Quantum free energy of a tilted quartic well at T = 1/4

With ħ and Boltzmann's constant 1, H = p²/2 + V on the whole line, and V = (1/4)x⁴ + x. Bound F = −T ln Z, where Z = tr e^(−H/T).

Bounds are rounded outwards (lower ones down, upper ones up), and the gaps between them come from the printed numbers, unless stated otherwise.

Take a Gaussian state centred at −2/3 with variances 1/3 in x and 3/4 in p. By Wick, ⟨x⁴⟩ = 115/81, so ⟨H⟩ = 3/8 + 115/324 − 2/3 = 41/648. The variances' product is (n + ½)² = 1/4, and that Bose occupation n gives the entropy S = (n + 1)ln(n + 1) − n ln n = 0. Any state has ⟨H⟩ − TS ≥ F (Gibbs–Bogoliubov), so F ≤ 0.0633.

Oscillator states |n⟩ of frequency 3/2 about −2/3 have ⟨H⟩ = (1/6)n² + (49/36)n + 41/648, whose lowest values are 0.063, 1.591, 3.452, 5.647, 8.174. By Peierls's inequality their Boltzmann factors sum to at most Z, so all those with n ≤ 39 together give F ≤ 0.0628.

From below, V = (3/5)x² + x − 9/25 + P with P = (1/4)(x² − 6/5)² ≥ 0. Dropping P lowers every level, and leaves a harmonic well with floor −233/300 at −5/6 and ω² = 6/5. The floor plus T ln(2 sinh(ω/2T)), about −0.7767 + 0.5446, gives F ≥ −0.2321.

Golden–Thompson, tr e^(A+B) ≤ tr e^A e^B, puts F above its classical value: Z ≤ √(T/2π) ∫e^(−V/T). The first factor is 0.1995, and interval arithmetic puts the integral at most 15.3685, so F ≥ −0.2801. Keeping ω²(x + 3/4)²/2 with the kinetic energy, for ω = 5/4, Mehler's kernel gives Z ≤ √(ω/(2π sinh(ω/T))) ∫exp((κ(x + 3/4)² − V)/T) with κ = ω²/2 − Tω tanh(ω/2T) ≈ 0.4729. The first factor is 0.05178, and with κ unrounded the integral is at most 23.017, so F ≥ −0.0439.

Jensen's inequality for paths about their centroid (Feynman–Hibbs) smears V with variance 1/(12T) = 1/3 into (1/4)x⁴ + (1/2)x² + x + 1/12. The same formula then bounds Z from below, with an integral of at least 2.880, so F ≤ 0.1386. Binding paths to their centroid with frequency ω = 3/2 (Feynman–Kleinert) cuts the variance to v = (T/ω²)(u coth u − 1) ≈ 0.223879, where u = ω/2T, and adds T ln(sinh u/u) − ω²v/2 ≈ 0.04958. The potential is then about 0.25x⁴ + 0.3358x² + x + 0.08717. Unrounded, it gives an integral of at least 4.0088, so F ≤ 0.0559.

Another split, picked for its gap in a larger basis, is V = (5/4)x² + x − 25/16 + P with P = (1/4)(x² − 5/2)². Now keep P, and let Π project on the harmonic well's lowest states. The levels of ΠHΠ bound F from above. Replacing P by the smaller PΠ(ΠPΠ)⁻¹ΠP (Bazley–Fox) bounds it from below, and changes only finitely many harmonic levels, so the rest sum exactly. Gaps are relative to the estimated mean energy above V's minimum, Δ ≈ 0.799.
states | F ≥ | F ≤ | gap/Δ | time
2 | 0.034 | 0.078 | 5.5% | <0.01 s
4 | 0.0410 | 0.0482 | 0.90% | <0.01 s
6 | 0.04185 | 0.04229 | 0.055% | <0.01 s
8 | 0.041938 | 0.041992 | 0.0068% | <0.01 s
12 | 0.0419434 | 0.0419451 | 0.00021% | <0.01 s
16 | 0.0419437 | 0.0419439 | 2.5×10⁻⁵% | <0.01 s
With 8 states the first levels lie in [0.0429, 0.0431], [1.4205, 1.4211], [2.892, 2.894], [4.56, 4.60], [6.39, 6.46]. With the first split, 12 states would leave an unrounded gap of 0.0034% of Δ.

These are the bounds on F over a range of temperatures, with each simple method's parameters chosen anew.
T | harmonic: F ≥ | classical: F ≥ | Mehler: F ≥ | 16 states | Gaussian: F ≤ | Peierls: F ≤ | Hibbs: F ≤ | Kleinert: F ≤
1 | −0.621 | −0.347 | −0.273 | [−0.237, −0.236] | −0.174 | −0.179 | −0.232 | −0.234
1/2 | −0.289 | −0.182 | −0.043 | [0.010, 0.011] | 0.041 | 0.040 | 0.033 | 0.018
1/4 | −0.233 | −0.281 | −0.044 | [0.041, 0.042] | 0.064 | 0.063 | 0.139 | 0.056
1/8 | −0.229 | −0.425 | −0.092 | [0.042, 0.043] | 0.064 | 0.063 | 0.417 | 0.062
1/16 | −0.229 | −0.544 | −0.135 | [0.042, 0.043] | 0.064 | 0.063 | 1.428 | 0.063